Delsarte–Yudin bounds for 20 particles on the sphere S³ with the soft-core repulsion 1/(1 + (r/1.2)³)

N = 20 classical particles lie on the unit sphere in ℝ⁴, and r is the chord between two. The energy E sums 1/(1 + (r/1.2)³) over all 190 pairs, and E₀ is its minimum. Particles may coincide.

Bounds are rounded outwards (lower ones down, upper ones up). Gaps and the slack on the trial come from the printed bounds, and shares of the slack are rounded so that they add up.

Write 1/(1 + (r/1.2)³) as f(t), with t = x·y = 1 − r²/2. The zonal polynomials of S³ are P₁ = t, P₂ = (4t² − 1)/3, P₃ = 2t³ − t, P₄ = (16t⁴ − 12t² + 1)/5, P₅ = (16t⁵ − 16t³ + 3t)/3, … By the addition theorem, each structure factor S_k = 1 + (1/10) Σ_pairs P_k(t) is a sum of squares. For h = Σ c_k P_k,
E = 200 c₀ − 10 h(1) + Σ_pairs (f − h) + 10 Σ_(k≥1) c_k S_k,
so E₀ ≥ 200 c₀ − 10 h(1) if h ≤ f and c₁, c₂, … ≥ 0. Numerically f = 0.440 + 0.403 P₁ + 0.179 P₂ + 0.0359 P₃ − 0.0143 P₄ − 0.0194 P₅ − 0.0125 P₆ + … The negative P₄ term rules out h = f.

Linear programs find h, and interval arithmetic proves h ≤ f. The dual optimum (uncertified) gives a particle w partners at each contact point t, and its first negative S_k shows the least degree worth trying next.
degree | t (w) with w ≥ 0.01 | f(t) | lower bound | next S_k ≤ −0.002 (k ≤ 20) | seconds
1 | −0.053 (19) | 0.361 | 68.64 | S₂ = −5.3 | 0.04
2 | −1 (3.6), 0.167 (15.4) | 0.178, 0.446 | 75.06 | S₃ = −5.0 | 0.06
3 | −1 (2.5), 0 (15), 1 (1.5) | 0.178, 0.379, 1 | 76.327 | – | 0.06

The best of 300 descents puts the particles on 10 sites, to within r = 0.02: 10 sites holding 2. Pairs of sites lie at t = −0.809 (×10), 0 (×25), 0.309 (×10). Its S_k start 0, 0, 0, 4.0, 3.3, 0. Its verified energy gives 76.327 ≤ E₀ ≤ 76.570. Random positions average 83.673, so the correlation energy (the amount that the upper bound saves) is 7.103. Relative to the correlation energy, the gap is 112% at degree 1, 21% at 2 and 3.4% at 3.

A short certificate is exactly
h = 0.4315 + 0.382 P₁ + 0.157 P₂ + 0.029 P₃,
with h ≤ f proved on 16 subintervals. It has h(1) = 0.9995 against f(1) = 1, so E₀ ≥ 76.305. Its slack on the trial is 0.265. From unrounded values, the S_k supply under 0.1% of that. The table shares out the rest, assigning the trial's pairs to the nearest local minimum of f − h.
t | P₁, P₂, P₃ | f | h | pairs | share of slack
−1 | −1, 1, −1 | 0.1776 | 0.1775 | 40 | 12.4%
−0.002 | −0.002, −0.333, 0.002 | 0.3785 | 0.3785 | 140 | 85.7%
1 | 1, 1, 1 | 1.0000 | 0.9995 | 10 | 1.9%

The same h gives E₀ ≥ 0.21575N² − 0.49975N for every N.
N | lower | trial's sites × occupancy | upper
18 | 60.907 | 8×2 + 2×1 | 61.148
19 | 68.390 | 9×2 + 1×1 | 68.670
20 | 76.305 | 10×2 | 76.570
21 | 84.651 | 5×3 + 3×2 | 84.927
22 | 93.428 | 6×3 + 2×2 | 93.670

Must particles come close? If all pairs have r ≥ r₀, h ≤ f is only needed there, and degree 20 gives E ≥ 76.390 for r₀ = 0.1, E ≥ 76.545 for r₀ = 0.2 and E ≥ 76.747 for r₀ = 0.3. The last exceeds the upper bound, so every ground state has a pair with r < 0.3.